Bottom of the lowest band, from local energies, in an orthorhombic lattice with space group Pnna

A particle in the infinite continuum has H = −∇² + V, where

V = 0.8 C₁ + 0.8 C₂ − C₃
C₁ = sin x sin z
C₂ = cos y cos z
C₃ = cos x sin y sin z

The coordinates are the phases bᵢ·r of the cell's reciprocal basis, so ∇² = ∂x² + 1.5∂y² + 0.5∂z², with energies in units of ħ²b₁²/2m. Reciprocal vectors G = (h, j, l) have integer entries, and |G|² = h² + 1.5j² + 0.5l². Bound the least energy E₀, which is measured from V's mean.

Bounds are rounded outwards (lower ones down, upper ones up). Percentages come from the printed numbers.

Term by term V ≥ −(0.8×1 + 0.8×1 + 1×1) = −2.6, and subdividing the cell proves V ≥ v = −1.29. To improve on E₀ ≥ −1.29, write H = (∇ + ∇S)†·(∇ + ∇S) + ε, with S real and periodic. Here ε = V + ∇²S − |∇S|² is the local energy of exp(−S). The first term is nonnegative and annihilates exp(−S), so min ε ≤ E₀ ≤ max ε (Barta).

Build S from C₁, C₂ and C₃. Each symmetrized wave C below has −∇²C = tC, so its coefficient in ∇Cᵢ·∇Cⱼ is that in CᵢCⱼ times (tᵢ + tⱼ − t)/2.

wave | t | size at most
C₁ | 1.5 | 1
C₂ | 2 | 1
C₃ | 3 | 1
C₄ = cos 2z | 2 | 1
C₅ = cos 2x | 4 | 1
C₆ = sin x cos y sin 2z | 4.5 | 1
C₇ = sin 2x sin y | 5.5 | 1
C₈ = cos 2x cos 2z | 6 | 1
C₉ = cos 2y | 6 | 1
C₁₀ = sin 2x sin y cos 2z | 7.5 | 1
C₁₁ = cos 2y cos 2z | 8 | 1
C₁₂ = cos x sin 2y sin 2z | 9 | 1
C₁₃ = cos 2x cos 2y | 10 | 1
C₁₄ = cos 2x cos 2y cos 2z | 12 | 1

C₁² = 1/4 − (1/4) C₄ − (1/4) C₅ + (1/4) C₈, so |∇C₁|² = 3/8 − (1/8) C₄ + (1/8) C₅ − (3/8) C₈
C₁C₂ = (1/2) C₆, so ∇C₁·∇C₂ = −(1/4) C₆
C₁C₃ = (1/4) C₇ − (1/4) C₁₀, so ∇C₁·∇C₃ = −(1/8) C₇ + (3/8) C₁₀
C₂² = 1/4 + (1/4) C₄ + (1/4) C₉ + (1/4) C₁₁, so |∇C₂|² = 1/2 + (1/4) C₄ − (1/4) C₉ − (1/2) C₁₁
C₂C₃ = (1/4) C₁₂, so ∇C₂·∇C₃ = −(1/2) C₁₂
C₃² = 1/8 − (1/8) C₄ + (1/8) C₅ − (1/8) C₈ − (1/8) C₉ + (1/8) C₁₁ − (1/8) C₁₃ + (1/8) C₁₄, so |∇C₃|² = 3/8 − (1/4) C₄ + (1/8) C₅ − (1/8) C₁₁ + (1/4) C₁₃ − (3/8) C₁₄

For S = s₁C₁ + s₂C₂ + s₃C₃, ε has mean −0.375 s₁² − 0.5 s₂² − 0.375 s₃², and its terms include C₁ times 0.8 − 1.5 s₁, C₂ times 0.8 − 2 s₂ and C₃ times −1 − 3 s₃.

The coefficients 8/15, 0.4 and −1/3 would make ∇²S cancel V. Tuned for a term-by-term estimate, S = 0.48 C₁ + 0.4 C₂ − 0.33 C₃ gives
ε = −0.2072375 + 0.08 C₁ − 0.01 C₃ + 0.016025 C₄ − 0.0424125 C₅ + 0.096 C₆ − 0.0396 C₇ + 0.0864 C₈ + 0.04 C₉ + 0.1188 C₁₀ + 0.0936125 C₁₁ − 0.132 C₁₂ − 0.027225 C₁₃ + 0.0408375 C₁₄.
The waves add up to at most 0.8230 in size, so E₀ ≥ −1.031.

Tuned for the true minimum, S = 0.37 C₁ + 0.3 C₂ − 0.27 C₃ gives
ε = −0.123675 + 0.245 C₁ + 0.2 C₂ − 0.19 C₃ + 0.0128375 C₄ − 0.026225 C₅ + 0.0555 C₆ − 0.024975 C₇ + 0.0513375 C₈ + 0.0225 C₉ + 0.074925 C₁₀ + 0.0541125 C₁₁ − 0.081 C₁₂ − 0.018225 C₁₃ + 0.0273375 C₁₄.
Subdivision proves −0.374 ≤ ε ≤ 0.32 everywhere.

Since min ε is concave in S, it can be maximized numerically, and then proved by subdivision. The listed waves join S in order of their terms' sizes in the last ε above. The shortfall is measured from the upper end of −0.21206 ≤ E₀ ≤ −0.21205, which Ritz's method and a Schur complement give in 554 fully symmetric functions (the ground state is positive, so it has that symmetry).

waves in S | rounded coefficients of C₁, C₂, C₃ | E₀ ≥ | relative shortfall | time
C₁, C₂ and C₃ | 0.37, 0.31, −0.27 | −0.374 | 76% | 0.2 s
+ C₁₀, C₁₂ | 0.37, 0.31, −0.27 | −0.371 | 75% (little gain) | 0.4 s
+ C₆, C₈, C₁₁ | 0.48, 0.33, −0.30 | −0.296 | 40% | 1.2 s
+ C₄, C₅, C₇, C₉, C₁₃, C₁₄ | 0.48, 0.36, −0.32 | −0.238 | 12% | 0.7 s
+ 14 more from the previous row's ε | 0.50, 0.38, −0.32 | −0.2214 | 4.4% | 1.2 s

Add one wave to C₁, C₂ and C₃ and optimize again, for six of the eleven others. C₈ with a rounded coefficient of 0.0094 gives E₀ ≥ −0.333 (removing 25% of the shortfall), C₁₁ with 0.0048 gives −0.353 (13%) and C₁₄ with 0.0036 gives −0.357 (10%). C₆, C₁₀ and C₁₂ each remove little or nothing.

Second-order perturbation theory gives −0.8²×(1/4)/1.5 − 0.8²×(1/4)/2 − 1²×(1/8)/3 ≈ −0.2283, which is provably too low, by about 7.7% of |E₀|.